Partition function of an Ising spin glass on a small-world ring

Spins σ = ±1 on sites a to k have H = −ΣJσσ′ over 15 bonds.
J = 1: ae, ak, bh, cd
J = −1: ab, bc, ce, de, ef, fg, gh, gi, hi, ij, jk
Bound ln Z at kT = 2.

Bounds are rounded outwards (lower ones down, upper ones up), and the gaps between them come from the printed numbers.

As a trial state, keep only the tree ab, ak, bh, cd, de, ef, fg, gh, ij, jk. Correlations multiply along it, with t = tanh(1/2) = 0.4621, so the other bonds' J⟨σσ⟩ are: ae via bhgf, t⁵; bc via hgfed, −t⁶; ce via d, t²; gi via hbakj, −t⁶; hi via bakj, t⁵. Gibbs–Bogoliubov adds (t² + 2t⁵ − 2t⁶)/T to 11 ln 2 + 10 ln cosh(1/2), so ln Z ≥ 8.943. Retuning the tree's correlations gives 8.996, with de moving most, to −0.68.

If a random tree contains each bond with probability ρ, then H is the mean of tree models with couplings J/ρ, and convexity bounds ln Z from above. With the two trees
ae, ak, bc, bh, cd, ce, ef, fg, gi, jk
ab, ak, bh, ce, de, ef, fg, gh, hi, ij
equally likely, ln Z ≤ 11 ln 2 + 5 ln cosh(1) + 5 ln cosh(1/2) ≤ 10.395. Over all 709 spanning trees, ρ is the effective resistance: it runs from 366/709 on ce to 558/709 on ak. That gives 10.235.

Any n sites can hold Σρ ≤ n − 1, and within that limit the best ρ evens out |J|/ρ. The densest part is the whole graph, with Σ|J| = 15 for ten tree bonds. So ln Z ≤ 11 ln 2 + 10 ln cosh(3/4) ≤ 10.208, whatever the signs.

Splitting Z by the relative signs of some spins merges them into one, which feels the sum of their fields. Each line bounds one branch's ln Z with its own best ρ, after any constant ΣJσσ′/T among the merged spins.
g = i: field −f − 2h − j; −1/2 + 10 ln 2 + ln cosh(1) + 8 ln cosh(3/4) ≤ 8.932
g = −i: field −f + j; 1/2 + 10 ln 2 + 4 ln cosh(3/4) + 4 ln cosh(5/8) + ln cosh(1/2) ≤ 9.320
g = i = j: field −f − 2h − k; −1 + 9 ln 2 + ln cosh(1) + 7 ln cosh(11/14) ≤ 7.642
g = i = −j: field −f − 2h + k; 9 ln 2 + ln cosh(1) + 7 ln cosh(11/14) ≤ 8.642
g = −i = j: field −f − k; 1 + 9 ln 2 + 4 ln cosh(3/4) + 3 ln cosh(2/3) + ln cosh(1/2) ≤ 9.014
g = −i = −j: field −f + k; 9 ln 2 + 4 ln cosh(3/4) + 3 ln cosh(2/3) + ln cosh(1/2) ≤ 8.014
g = i = j = f: field −e − 2h − k; −3/2 + 8 ln 2 + ln cosh(1) + 6 ln cosh(5/6) ≤ 6.359
g = i = j = −f: field e − 2h − k; −1/2 + 8 ln 2 + ln cosh(1) + 6 ln cosh(5/6) ≤ 7.359
g = i = −j = f: field −e − 2h + k; −1/2 + 8 ln 2 + ln cosh(1) + 6 ln cosh(5/6) ≤ 7.359
g = i = −j = −f: field e − 2h + k; 1/2 + 8 ln 2 + ln cosh(1) + 6 ln cosh(5/6) ≤ 8.359
g = −i = j = f: field −e − k; 1/2 + 8 ln 2 + 6 ln cosh(3/4) + ln cosh(1/2) ≤ 7.715
g = −i = j = −f: field e − k; 3/2 + 8 ln 2 + 6 ln cosh(3/4) + ln cosh(1/2) ≤ 8.715
g = −i = −j = f: field −e + k; −1/2 + 8 ln 2 + 6 ln cosh(3/4) + ln cosh(1/2) ≤ 6.715
g = −i = −j = −f: field e + k; 1/2 + 8 ln 2 + 6 ln cosh(3/4) + ln cosh(1/2) ≤ 7.715
The table sums Z over these branches and those of further splits, giving each its own retuned tree for the lower bound. The spins are picked greedily for the upper bound, in an untimed search. Gaps are relative to ln Z − 11 ln 2, which by enumeration is 1.729.
spins merged | ln Z ≥ | ln Z ≤ | gap | time
gi | 9.089 | 9.838 | 43% | 0.07 s
gij | 9.097 | 9.852 | 44% | 0.2 s
gijf | 9.115 | 9.873 | 44% | 0.3 s
gijfa | 9.256 | 9.680 | 25% | 0.4 s
gijfac | 9.307 | 9.500 | 11% | 0.7 s
gijfacd | 9.350 | 9.406 | 3.2% | 0.3 s
gijfacdb | 9.354 | 9.355 | 0.058% | 0.2 s

Of two rings of 3 bonds, ghi is frustrated; of one ring of 4 bonds, that one is frustrated. Enumeration gives the levels −11 (×4), −9 (×32), −7 (×94), −5 (×180), … and ln Z = 9.354. Bethe's choice ρ = 1 gives 9.426, which the bounds already show to be too high. At other temperatures, without branching, ln Z is bounded as follows.
T | tree ≥ | exact | reweighted ≤
8 | 7.70 | 7.74 | 7.80
4 | 7.95 | 8.08 | 8.32
1 | 12.84 | 13.36 | 16.18
1/2 | 23.42 | 23.53 | 30.72